Casimir inequalities for a spin-½ Heisenberg strip with three sites, one triangle and three squares per cell

Each cell n ∈ ℤ has spins aₙ, bₙ and cₙ of length ½ (ħ = 1), and

H = Σₙ [aₙ·bₙ + aₙ·cₙ + aₙ·aₙ₊₁ + bₙ·aₙ₊₁ + cₙ·bₙ₊₁ + cₙ·cₙ₊₁].

Bound the ground-state energy per cell, e, in exact rationals by adding angular momenta.

Bounds and percentage ranges are rounded outwards (lower ends down, upper ends up), but a fraction's decimal after ≈ is rounded to the nearest. The gap and percentages come from the printed bounds.

Averaged over n, let x = ⟨aₙ·bₙ⟩, y = ⟨aₙ·cₙ⟩, z = ⟨aₙ·aₙ₊₁⟩, u = ⟨bₙ·aₙ₊₁⟩, v = ⟨cₙ·bₙ₊₁⟩ and w = ⟨cₙ·cₙ₊₁⟩, so that e = x + y + z + u + v + w. A block here is two groups of spins, with one coupling inside each and one between them. The pairs in a group of total length A add up to [A(A + 1) − Σs(s + 1)]/2, and groups of lengths A ≥ B have a scalar product in [−B(A + 1), AB]. A block's lowest level is a linear inequality on the means, and a linear program combines these.

Single bonds give x ≥ −3/4, y ≥ −3/4, z ≥ −3/4, u ≥ −3/4, v ≥ −3/4 and w ≥ −3/4, so e ≥ −3/4 − 3/4 − 3/4 − 3/4 − 3/4 − 3/4 = −9/2 = −4.5.

Blocks of three spins:
- (a₁ + b₁ + a₂)² ≥ 3/4 (spin ½ or more) puts its three pairs' sum at or above (3/4 − 3×3/4)/2, so x + z + u ≥ −3/4 (the last optimum had −9/4).
- c₁·(a₁ + b₂) ≥ −½×(1 + 1), so y + v ≥ −1 (was −3/2).
- c₂·(c₁ + a₂) ≥ −½×(1 + 1), so y + w ≥ −1 (was −3/2).
- c₁·(b₂ + c₂) ≥ −½×(1 + 1), so v + w ≥ −1 (was −3/2).
Then e = (x + z + u) + (1/2)(y + v) + (1/2)(y + w) + (1/2)(v + w) ≥ −3/4 − 1/2 − 1/2 − 1/2 = −9/4 = −2.25. An optimal point is x = −1/2, y = −1/2, z = 1/4, u = −1/2, v = −1/2, w = −1/2.

Blocks of four spins:
- c₁·(a₁ + b₂ + c₂) ≥ −½×(3/2 + 1), so y + v + w ≥ −5/4 (was −3/2).
Then e = (x + z + u) + (y + v + w) ≥ −3/4 − 5/4 = −2. An optimal point is x = −1/4, y = −5/12, z = 1/12, u = −7/12, v = −5/12, w = −5/12. Such blocks of five or six gain nothing in x, y, z, u, v and w alone.

Bring in the uncoupled p = ⟨bₙ·cₙ⟩, q = ⟨cₙ·aₙ₊₁⟩, r = ⟨aₙ·bₙ₊₁⟩ and t = ⟨aₙ·cₙ₊₁⟩, which must cancel in the end:
- a₂·(a₁ + b₂ + c₂ + a₃) ≥ −½×(2 + 1), so x + y + 2z ≥ −3/2.
- With a₁ + a₂ + b₂ + c₂ of length 0, 1 or 2, 4 c₁·(a₁ + a₂ + b₂ + c₂) + a₁·a₂ + a₁·b₂ + a₁·c₂ + a₂·b₂ + a₂·c₂ + b₂·c₂ is at least 0 − 3/2 = −3/2, −4 − 1/2 = −9/2 or −6 + 3/2 = −9/2, so x + 5y + z + 4v + 4w + p + 4q + r + t ≥ −9/2.
- (c₁ + a₂ + b₂)² ≥ 3/4 (spin ½ or more) puts its three pairs' sum at or above (3/4 − 3×3/4)/2, so x + v + q ≥ −3/4.
- c₂·(c₁ + a₂ + b₃ + c₃) ≥ −½×(2 + 1), so y + v + 2w ≥ −3/2 (was −5/3).
- With a₁ + b₂ + c₂ of length ½ or 3/2, 3 c₁·(a₁ + b₂ + c₂) + a₁·b₂ + a₁·c₂ + b₂·c₂ is at least −9/4 − 3/4 = −3 or −15/4 + 3/4 = −3, so 3y + 3v + 3w + p + r + t ≥ −3.
- With b₁ + a₂ of length 0 or 1, −2 c₁·(b₁ + a₂) + b₁·a₂ is at least 0 − 3/4 = −3/4 or −1 + 1/4 = −3/4, so u − 2p − 2q ≥ −3/4.
- (c₁ + b₂ + c₂)² ≥ 3/4 (spin ½ or more) puts its three pairs' sum at or above (3/4 − 3×3/4)/2, so v + w + p ≥ −3/4.
- With b₂ + c₂ of length 0 or 1, −2 a₁·(b₂ + c₂) + b₂·c₂ is at least 0 − 3/4 = −3/4 or −1 + 1/4 = −3/4, so p − 2r − 2t ≥ −3/4.
Then e = (1/16)(x + y + 2z) + (3/32)(x + 5y + z + 4v + 4w + p + 4q + r + t) + (25/32)(x + z + u) + (1/16)(x + v + q) + (1/16)(y + v + 2w) + (13/96)(3y + 3v + 3w + p + r + t) + (7/32)(u − 2p − 2q) + (3/32)(v + w + p) + (11/96)(p − 2r − 2t) ≥ −3/32 − 27/64 − 75/128 − 3/64 − 3/32 − 13/32 − 21/128 − 9/128 − 11/128 = −63/32 ≈ −1.9688. An optimal point is x = −9/32, y = −9/32, z = −15/32, u = 0, v = −21/32, w = −9/32, p = 3/16, q = 3/16, r = 1/4, t = 7/32.

All two-group blocks of up to six among seven consecutive spins (ordered a₁, b₁, c₁, a₂, …), with 18 unknowns, give e ≥ −1.8486 from 18 inequalities, a separate certificate that is not printed. The uncoupled p, q, r and t were picked with hindsight, by trying subsets of the means in this program's certificate.

From above, take products of blocks in which two groups at full length are coupled to their least total spin. The projection theorem gives the moments, and a bond between blocks has their product. Periods of 1, 2 and 3 cells were searched.
- Single spins, repeated every two cells: point a₁, b₂, c₂ up and b₁, c₁, a₂ down. Then x = −1/4, y = −1/4, z = −1/4, u = 1/4, v = −1/4 and w = −1/4, so e ≤ −1.
- Pairs, repeated every two cells: couple a₁ with b₁ to a singlet, so that ⟨a₁·b₁⟩ = −3/4; likewise c₁ with c₂; likewise a₂ with b₂. Then x = −3/4, y = 0, z = 0, u = 0, v = 0 and w = (−3/4 + 0)/2 = −3/8, so e ≤ −9/8 = −1.125.
- Up to four spins, repeated every two cells: couple a₁ with b₁ to a singlet, so that ⟨a₁·b₁⟩ = −3/4; couple c₁ + a₂ (spin 1) with b₂ + c₂ (spin 1) to a singlet, so that, for example, ⟨c₁·b₂⟩ = −1/2. Then x = (−3/4 − 1/2)/2 = −5/8, y = (0 − 1/2)/2 = −1/4, z = 0, u = 0, v = (−1/2 + 0)/2 = −1/4 and w = (−1/2 + 0)/2 = −1/4, so e ≤ −11/8 = −1.375.

Numerically, locally translation-invariant density matrices on 11 spins certify e ≥ −1.669 (0.9 s for the best cluster tried), and a matrix-product state of bond dimension 32 certifies e ≤ −1.645 (1 s). The gap between the rational bounds −1.8486 (from all two-group blocks) and −11/8 is 0.474, about 29% of |e| ≈ 1.645. By the numerical bounds, the rational lower bound's own error is 37 to 43% of that gap.

The matrix-product state has x = −0.417, y = −0.342, z = −0.258, u = 0.090, v = −0.465, w = −0.254, p = 0.186, q = 0.208, r = 0.206 and t = 0.151 (uncertified). Its excess over −63/32 is the sum of each inequality's slack times its multiplier:

inequality | slack | multiplier | product
x + y + 2z ≥ −3/2 | 0.225 | 1/16 | 0.014
x + 5y + z + 4v + 4w + p + 4q + r + t ≥ −9/2 | 0.614 | 3/32 | 0.058
x + z + u ≥ −3/4 | 0.165 | 25/32 | 0.129
x + v + q ≥ −3/4 | 0.076 | 1/16 | 0.005
y + v + 2w ≥ −3/2 | 0.185 | 1/16 | 0.012
3y + 3v + 3w + p + r + t ≥ −3 | 0.360 | 13/96 | 0.049
u − 2p − 2q ≥ −3/4 | 0.052 | 7/32 | 0.011
v + w + p ≥ −3/4 | 0.217 | 3/32 | 0.020
p − 2r − 2t ≥ −3/4 | 0.222 | 11/96 | 0.025

These products, from the rounded means, add up to 0.323.

With coupling J on the w bonds, e = x + y + z + u + v + Jw. Keep to coupled pairs. Other blocks then matter too:
- c₂·(c₁ + c₃) ≥ −½×(1 + 1), so w ≥ −1/2.

J | optimal x, y, z, u, v, w | e ≥
0 to 2 | −1/2, −1/2, −1/4, 0, −1/2, −1/4 | −7/4 − (1/4)J
2 to 4 | −3/4, −1/4, −1/4, 1/4, −1/4, −1/2 | −5/4 − (1/2)J